The low levels of He₂H₇¹⁰⁺ as a centred hexagonal bipyramid

Nucleus 1 (charge 1) is at (0,0,0); nuclei 2–7 (charge 1) are at height z = 0, 2.5 from the z axis, at azimuths 0°, 60°, …, 300°; nucleus 8 (charge 2) is at (0,0,2); nucleus 9 (charge 2) is at (0,0,−2). They are held fixed. An electron in ℝ³, at distances r₁, …, r₉ from them, has H = −½Δ − 1/r₁ − … − 1/r₇ − 2/r₈ − 2/r₉ in atomic units. Which levels lie below −3.51125, and in what order?

Bounds are rounded outwards (lower ones down, upper ones up). Gaps come from the printed bounds.

The point group D₆h makes the sites within {2–7} and {8,9} equivalent. Its 12 symmetry sectors are named here by a function that belongs to each, about the centroid, (s) being the invariant one and φ the azimuth; (x,y), (xy), (xz) and (xyz) are 2-fold. The second level of (s) is called 2(s). One s orbital on each of the 9 sites spans 3×(s), (x,y), (z), (xy) and (cos 3φ), and the 27 p orbitals span 2×(s), 4×(x,y), 3×(z), 2×(xy), 2×(xz), (xyz), (cos 3φ), (sin 3φ), (z cos 3φ) and (sin 6φ).

The table gives the distances Rᵢⱼ and, from their unrounded values, the potential of the other charges Zⱼ and ⟨H⟩ (rounded up) in each nucleus's own 1s orbital.
site | to 1 | to 2–7 | to 8,9 | Σ Zⱼ/Rᵢⱼ | 1s energy
1 | – | 2.5 (×6) | 2 (×2) | 4.40 | −4.73
2 | 2.5 | 2.5 (×2), 4.33 (×2), 5 | 3.20 (×2) | 3.11 | −3.57
8 | 2 | 3.20 (×6) | 4 | 2.87 | −4.87

By Birman–Schwinger, the levels below −(2.65)²/2 are as many as the eigenvalues above 2.65 of Σ ZᵢPᵢₙ/n, where Zᵢ is site i's charge and Pᵢₙ projects on its shell n of Sturmians (hydrogen orbitals with exponent 2.65) in the inner product of −½Δ + 3.51125. Past shell N, replacing 1/n by 0 can only lower that count, and by 1/(N+1) only raise it. The larger count is finite once 11/(N+1) < 2.65, from N = 4 on. Interval arithmetic gives these numbers of levels in each sector, and of states in all:
N | (s) | (x,y) | (z) | others | states | time
2 | ≥0 | ≥0 | ≥0 | ≥0 | ≥0 | 30 ms
3 | ≥0 | ≥0 | ≥0 | ≥0 | ≥0 | 30 ms
4 | 1–6 | 0–3 | 0–3 | 0–4 | 1–22 | 90 ms
6 | 2–3 | 1 | 1–2 | 0–1 | 5–9 | 0.2 s
8 | 3 | 1 | 1 | 0 | 6 | 0.3 s
So exactly 6 states, not counting spin, lie below −3.51125.

Moving the exponent from 2.65 until a count changes encloses each level E.
level | N=4 (0.2 s) | N=8 (0.3 s) | N=15 (4.3 s) | functions | last gap/(−E)
1(s) | [−7.25, −3.79] | [−5.26, −4.95] | [−5.107, −5.059] | 636 | 0.9%
2(s) | [−5.09, −2.43] | [−4.58, −4.19] | [−4.450, −4.387] | 636 | 1%
3(s) | [−4.60, −2.15] | [−3.666, −3.571] | [−3.637, −3.626] | 636 | 0.3%
1(x,y) | [−4.64, −2.74] | [−3.980, −3.939] | [−3.9671, −3.9630] | 1003 | 0.1%
1(z) | [−7.25, −3.03] | [−5.18, −4.65] | [−4.959, −4.875] | 557 | 2%
Of 7 pairs of levels in different sectors, these columns order 0, 6 and 7. N = 15 proves 1(s) < 1(z) < 2(s) < 1(x,y) < 3(s).

The first excitation, to 1(z), costs between 0.100 and 0.232.

With all lengths times 2, N = 15 gives 1(s) in [−3.62, −3.23], 1(z) in [−3.63, −3.23], 2(s) in [−2.702, −2.681], 1(x,y) in [−2.233, −2.221] and 3(s) in [−2.187, −2.157]. These enclosures don't show that any pair changes order.